Three lower bounds compared for a quadratic-plus-quartic potential on the line

(a) A particle on the line has H = −d²/dx² + V with V = x⁴/2 − x²/4 (ħ²/2m = 1). E₀ is its lowest energy. Bound E₀ by a solvable potential, by a factorization and by Temple's inequality.
(b) As in (a), with V = x⁴ − x²/4.

Bounds are rounded outwards (lower ones down, upper ones up), and energy variances are rounded up. Gaps, percentages and ratios of misses come from the rounded numbers as printed.

(a) The ground state has no node, so work among even states. By symmetry all formulas are written for x > 0.

The harmonic potential V₀ = 4x²/9 has levels eₙ = (2/3)(4n + 1). Since
  V − V₀ + 1/4 = x⁴/2 − 25x²/36 + 1/4 = (1/2)(x² − 25/36)² + 23/2592 ≥ 0
min–max gives E₀ ≥ 2/3 − 1/4 = 5/12.

For real W(x), integrating ‖ψ′ + Wψ‖² by parts gives H = A†A + U, with A = d/dx + W and U = V + W′ − W² (W(0) = 0 leaves no boundary term). As A†A ≥ 0, E₀ ≥ inf U, and a number lies under U if the difference can be written with no negative term. With W = bx² + ax, U = (1/2 − b²)x⁴ − 2abx³ − (a² + 1/4)x² + 2bx + a, and inf U is largest near a = 0.619 and b = 0.285. For W = 3x²/10 + 3x/5,
  W′ = 3x/5 + 3/5 and W² = 9x⁴/100 + 9x³/25 + 9x²/25
  U = 41x⁴/100 − 9x³/25 − 61x²/100 + 3x/5 + 3/5
  U − 3/5 = 41x⁴/100 − 9x³/25 − 61x²/100 + 3x/5 = x(x − 1)²(41x/100 + 159/400) + (1/16)x(x − 9/5)² ≥ 0
so E₀ ≥ 3/5 = 0.6.

Let E₁ be the next level in this sector. The harmonic potential V₀ = 9x²/4 has levels eₙ = (3/2)(4n + 1). Since
  V − V₀ + 25/8 = x⁴/2 − 5x²/2 + 25/8 = (1/2)(x² − 5/2)² ≥ 0
min–max gives E₁ ≥ 15/2 − 25/8 = 35/8. If E₁ ≥ ρ, then (H − E₀)(H − ρ) ≥ 0, so a state of mean energy η < ρ and variance σ² gives Temple's bounds η − σ²/(ρ − η) ≤ E₀ ≤ η.

For ψ = (1 + x²/2)φ with φ = e^(−7x²/8), (H − 1)ψ = (x⁶/4 − 37x⁴/32 + 9x²/16 − 1/4)φ. Averaging over the normalized φ², ⟨xⁿ⁺²⟩/⟨xⁿ⟩ = 2(n + 1)/7, so ⟨x²⟩ = 2/7, ⟨x⁴⟩ = 12/49, ⟨x⁶⟩ = 120/343, ⟨x⁸⟩ = 240/343, ⟨x¹⁰⟩ = 4320/2401 and ⟨x¹²⟩ = 95040/16807. Then
  ‖ψ‖² = ⟨x⁴/4 + x² + 1⟩ = 3/49 + 2/7 + 1 = 66/49
  (ψ, (H − 1)ψ) = ⟨x⁸/8 − 21x⁶/64 − 7x⁴/8 + 7x²/16 − 1/4⟩ = 30/343 − 45/392 − 3/14 + 1/8 − 1/4 = −503/1372
  ‖(H − 1)ψ‖² = ⟨x¹²/16 − 37x¹⁰/64 + 1657x⁸/1024 − 365x⁶/256 + 229x⁴/256 − 9x²/32 + 1/16⟩ = 5940/16807 − 4995/4802 + 24855/21952 − 5475/10976 + 687/3136 − 9/112 + 1/16 = 79529/537824
so η = 1 + (−503/1372)/(66/49) = 1345/1848 and σ² = (79529/537824)/(66/49) − (503/1848)² < 0.0357. Thus E₀ ≥ 1345/1848 − 0.0357/(35/8 − 1345/1848) > 0.7180.

So 0.7180 ≤ E₀ ≤ 0.7279, a gap of 1.3% of the zero-point energy (0.754). Numerically (uncertified) E₀ ≈ 0.72299. On the same scale the lower bounds 0.4166, 0.6000 and 0.7180 miss it by 41%, 16% and 0.66%, and the upper by 0.65%. Here Temple's inequality comes 0.12299/0.00499 ≈ 25 times closer than the factorization.

(b) The harmonic potential V₀ = x² has levels eₙ = 4n + 1. Since
  V − V₀ + 25/64 = x⁴ − 5x²/4 + 25/64 = (x² − 5/8)² ≥ 0
min–max gives E₀ ≥ 1 − 25/64 = 39/64.

With W = bx² + ax, U = (1 − b²)x⁴ − 2abx³ − (a² + 1/4)x² + 2bx + a, and inf U is largest near a = 0.843 and b = 0.383. For W = x²/3 + 5x/6,
  W′ = 2x/3 + 5/6 and W² = x⁴/9 + 5x³/9 + 25x²/36
  U = 8x⁴/9 − 5x³/9 − 17x²/18 + 2x/3 + 5/6
  U − 5/6 = 8x⁴/9 − 5x³/9 − 17x²/18 + 2x/3 = x(x − 4/5)²(8x/9 + 157/320) + (361/960)x(x − 92/95)² ≥ 0
so E₀ ≥ 5/6 > 0.833.

The harmonic potential V₀ = 9x²/4 has levels eₙ = (3/2)(4n + 1). Since
  V − V₀ + 8/5 = x⁴ − 5x²/2 + 8/5 = (x² − 5/4)² + 3/80 ≥ 0
min–max gives E₁ ≥ 15/2 − 8/5 = 59/10.

For ψ = φ = e^(−3x²/4), (H − 3/2)ψ = (x⁴ − 5x²/2)φ. Averaging over the normalized φ², ⟨xⁿ⁺²⟩/⟨xⁿ⟩ = (n + 1)/3, so ⟨x²⟩ = 1/3, ⟨x⁴⟩ = 1/3, ⟨x⁶⟩ = 5/9 and ⟨x⁸⟩ = 35/27. Then
  (ψ, (H − 3/2)ψ) = ⟨x⁴ − 5x²/2⟩ = 1/3 − 5/6 = −1/2
  ‖(H − 3/2)ψ‖² = ⟨x⁸ − 5x⁶ + 25x⁴/4⟩ = 35/27 − 25/9 + 25/12 = 65/108
so η = 3/2 − 1/2 = 1 and σ² = 65/108 − (1/2)² = 19/54. Thus E₀ ≥ 1 − (19/54)/(59/10 − 1) = 1228/1323 > 0.928.

So 0.928 ≤ E₀ ≤ 1.000, a gap of 7.3% of the zero-point energy (0.983). Numerically (uncertified) E₀ ≈ 0.9676. On the same scale the lower bounds 0.609, 0.833 and 0.928 miss it by 36%, 14% and 4.0%, and the upper by 3.3%. Here Temple's inequality comes 0.1346/0.0396 ≈ 3.4 times closer than the factorization.